Weighted clusters for the spin-1 XXZ model on a bond-depleted hyperkagome lattice, J = (−1, 1), Δ = 1.5

Spins 1 sit on an infinite hyperkagome lattice with 1/4 of its bonds removed. Its 3D cell has six sites (A1 to A3, B1 to B3), and B2(−1,0,0) is B2 shifted by (−1,0,0) cells. Each cell's nine bonds form two symmetry classes:
class 1, J₁ = −1: A1–B1, A1–B2(−1,0,0), A2–B1(0,−1,0), A2–B3, A3–B2, A3–B3(1,1,1) (making chains)
class 2, J₂ = 1: A1–A2, A1–A3, A2–A3 (making triangles)
H = Σ J (SˣᵢSˣⱼ + SʸᵢSʸⱼ + Δ SᶻᵢSᶻⱼ) counts each bond once, with Δ = 1.5 and ħ = 1. Bound the ground-state energy per site, e.

Bounds are rounded outwards (lower ones down, upper ones up), and the levels in the term-by-term sum down; a tiny safety margin can shift even round values. Gaps and percentages come from the printed numbers.

Let t₁, t₂ be the means of ⟨SˣSˣ + SʸSʸ⟩ over each class and z₁, z₂ those of ⟨SᶻSᶻ⟩ over each class. Then e = −t₁ + 0.5 t₂ − 1.5 z₁ + 0.75 z₂. One bond splits by its total Sᶻ, with levels 0.75 ± √2.5625, 1.5, 1, −1, −1.5 in class 1; −0.75 ± √2.5625, −1.5, −1, 1, 1.5 in class 2. Term by term, e ≥ −1.5 − (1/2) × 2.3508 = −2.6754.

Any state bounds e from above. These repeat a unit along the given cell vectors, perhaps with commuting or disjoint gates on top, so that interval arithmetic can evaluate them on the infinite lattice.
optimized unit | repeated by | e ≤
twelve unentangled spins | (1,2,1) (1,0,0) (0,0,1) | −1.75 + 10⁻⁶
twelve spins with 18 commuting gates exp(−iθSᶻSᶻ), one a bond, in local axes | (1,2,1) (1,0,0) (0,0,1) | −1.7883
one 10-site, one 8-site and one 6-site cluster | (1,2,0) (1,0,1) (1,0,−1) | −1.7905
one 10-site and two 7-site clusters joined by eight 3-site gates | (2,0,1) (1,2,1) (0,0,1) | −1.7917

For Anderson's cluster bound, spread one cell's total couplings, −6 for t₁, 3 for t₂, −9 for z₁ and 4.5 for z₂, over the matching terms in a cluster, to make an operator W. Averaged over its symmetry copies, ⟨W⟩ = 6e in the ground state, so e ≥ λ/6 for its lowest eigenvalue λ. The weights can be tuned, and other terms added with weights that cancel over equivalent places, since neither changes that average. These are five of 32 clusters tried with tuned weights, each the best trade-off of bound and simplicity in its size range, except IV, picked as a weaker contrast:
I, a class-2 triangle with one of its six neighbours: A1, A2, A3, B1(0,−1,0)
II, A1 with two of its four neighbours and two further sites: A1, A2, A3, B2, B1(0,−1,0)
III, A1 with its four neighbours and two further sites: A1, A2, A3, B1, B2(−1,0,0), B3, B3(1,1,1)
IV, B1 with its two neighbours and four further sites: B1, A1, A2(0,1,0), A3, A3(0,1,0), A2, A1(0,1,0)
V, a class-2 triangle with its six neighbours: A1, A2, A3, B1, B2, B3, B1(0,−1,0), B2(−1,0,0), B3(1,1,1)

The table has certified lower bounds on e, with the number of free weights in brackets. The gap is from a row's best bound to the best trial state's energy, relative to that energy's magnitude, 1.7917.
cluster | sites | bonds by class | equal weights | tuned weights | added one- and two-site terms | added three-site terms | gap | seconds
I | 4 | 1+3 | −1.9426 | −1.8343 (4) | −1.8091 (8) | −1.8033 (12) | 0.65% | 0.2
II | 5 | 2+3 | −1.8565 | −1.8198 (2) | −1.7983 (4) | −1.7982 (6) | 0.36% | 0.5
III | 7 | 4+3 | −1.7982 | −1.7946 (4) | −1.7946 (14) | −1.7943 (46) | 0.15% | 2
IV | 7 | 2+6 | −1.9382 | −1.8257 (4) | −1.8001 (8) | −1.7977 (12) | 0.33% | 1
V | 9 | 6+3 | −1.7933 | none free | none free | not run | 0.089% | 3

Number the sites of III from 1 to 7. Each row's terms share its weight evenly.
for | terms | equal weight | mean in a ground state of that W | tuned weight
t₁ | 1–4, 1–5 | −3 | 0.007 | −2.645
t₁ | 2–6, 3–7 | −3 | 0.029 | −3.355
t₂ | 1–2, 1–3 | 2 | −0.092 | 1.947
t₂ | 2–3 | 1 | −0.351 | 1.053
z₁ | 1–4, 1–5 | −4.5 | 0.985 | −2.859
z₁ | 2–6, 3–7 | −4.5 | 0.952 | −6.141
z₂ | 1–2, 1–3 | 3 | −0.001 | 3.004
z₂ | 2–3 | 1.5 | −0.949 | 1.496
Equal weights let z₂ be −0.949 on 2–3 but −0.001 on the equivalent 1–2. Tuning gives these two terms the weights 1.496 and 1.502, and both means become −0.320 in a mixture of the tuned W's lowest states. For total Sᶻ = 0, 1, 2, 3, 4, W's lowest levels are −10.7460, −10.7677, −10.7676, −10.7675, −8.6345, and no other sector goes below the least of them. With these rounded weights, interval Cholesky factorization proves W ≥ −10.7677, so e ≥ −1.7947. The table's −1.7946 comes from a separate certificate, with the weights tuned to seven decimals.

The best lower bound is the table's entry for V with equal weights, whose certificate isn't printed. So −1.7933 ≤ e ≤ −1.7917.

Retuning cluster III, without added terms, at other values of Δ gives these bounds, beside its uncertified means:
Δ | e ≥ | t₁ | t₂ | z₁ | z₂
0 | −1.4293 | 1.19 | −0.48 | −0.21 | −0.04
0.5 | −1.3512 | 1.14 | −0.53 | −0.16 | −0.08
1 | −1.3618 | 0.66 | −0.50 | 0.33 | −0.25
2 | −2.3657 | 0.01 | −0.12 | 0.99 | −0.33
2.5 | −2.9424 | 0.002 | −0.10 | 0.99 | −0.33
3.5 | −4.1018 | 0.001 | −0.07 | 1.00 | −0.33
Used as a trial state at another Δ, the original ground state has energy e + (−z₁ + 0.5 z₂)(Δ − 1.5), which can't be below that row's bound. Since e ≤ −1.7917, Δ = 2 gives −z₁ + 0.5 z₂ ≥ (−2.3657 + 1.7917)/0.5 ≥ −1.148 and Δ = 1 gives −z₁ + 0.5 z₂ ≤ (−1.3618 + 1.7917)/(−0.5) ≤ −0.859.